Frustrating spins 5/2 on a fan of 4 triangles

All 6 sites have spin s = 5/2. H = Σ J Sᵢ·Sⱼ over 9 bonds:
J = 1 on 1–2, 2–3, 2–6, 3–4, 4–5, 4–6
J = x on 1–6, 3–6, 5–6
As x rises from 0, bound the first point x* at which the ground state's total spin changes.

Bounds are rounded outwards (lower ones down, upper ones up), and the intercepts and slopes of the states' lines are rounded up. Percentages come from the printed bounds.

Write H = A + xB. For x ≤ 0, Lieb–Mattis applies to the sublattices {1,3,5,6} and {2,4}, of spins 4×5/2 = 10 and 2×5/2 = 5, so S = 5. Let E be the lowest energy with S = 5, and F that of the other 15 sectors. Certified diagonalization (0.4 s) gives, at x = 0:
S | multiplets | energy ≥ | slope ⟨B⟩ ≤
1 | 315 | −34.422 | 7.942
2 | 475 | −36.517 | 10.563
3 | 575 | −38.493 | 13.173
4 | 609 | −40.373 | 15.792
5 | 581 | −42.168 | 18.425
6 | 505 | −37.793 | 18.308
7 | 405 | −32.675 | 18.179
8 | 300 | −26.799 | 18.055
The 8 sectors left out have energy ≥ −32.165.

Split B into solvable pieces, with S(…) summing spins:
  S₆·S(1,3,5) ≥ −(5/2)×(15/2 + 1) = −21.25
So B ≥ −21.25. By Weyl, F ≥ −40.373 − 21.25x while E's state at x = 0 gives E ≤ −42.167 + 18.425x, so x* ≥ 1.794/39.675 ≥ 0.0452.

E and F are concave, so they lie above their chords and below their states' lines ⟨A⟩ + x⟨B⟩. The spin holds while one of E's lines is under F's chords, and has changed once one of F's lines is under E's chords. A coarse scan first finds the spin changed at x = 0.5, so start there.
x = 0.5: E ≥ −33.057 with line −41.919 + 17.727x, and F ≥ −33.676 (S = 4) with line −37.577 + 7.805x.
  −41.919 + 17.727x minus F's chord is −1.546 at 0 and 0.6205 at 0.5, so x* ≥ 0.5×1.546/2.1665 ≥ 0.356.
  −37.577 + 7.805x minus E's chord is 4.591 at 0 and −0.6175 at 0.5, so x* ≤ 0.5×4.591/5.2085 ≤ 0.441.
x = 0.4: E ≥ −34.849 with line −42.076 + 18.07x, and F ≥ −34.49 (S = 4) with line −37.861 + 8.432x.
  [0, 0.4] is safe: at worst, at 0.4, −34.848 < −34.490.
  −42.076 + 18.07x minus F's chord is −0.358 at 0.4 and 0.635 at 0.5, so x* ≥ 0.4 + 0.1×0.358/0.993 ≥ 0.4360.
  −37.861 + 8.432x minus E's chord is 0.3608 at 0.4 and −0.588 at 0.5, so x* ≤ 0.4 + 0.1×0.3608/0.9488 ≤ 0.4381.
x = 0.439: E ≥ −34.1456 with line −42.0343 + 17.9701x, and F ≥ −34.1648 (S = 4) with line −37.7712 + 8.2153x.
  −42.0343 + 17.9701x minus F's chord is −0.35626 at 0.4 and 0.0193739 at 0.439, so x* ≥ 0.4 + 0.039×0.35626/0.3756339 ≥ 0.4369.
  −37.7712 + 8.2153x minus E's chord is 0.36392 at 0.4 and −0.0190833 at 0.439, so x* ≤ 0.4 + 0.039×0.36392/0.3830033 ≤ 0.4371.

So 0.4369 ≤ x* ≤ 0.4371. The width is 0.046% of the lower end, and Weyl's bound reached 10% of that end. To first order in x, S = 4 would cross at (−40.373 + 42.168)/(18.425 − 15.792) ≈ 0.682. Classical spins start to cant near 0.423. Further diagonalization finds a ground state with S = 4 at x = 0.438 and 0.5; S = 1 at x = 1; S = 0 at x = 1.5, 2, 3, 5 and 10.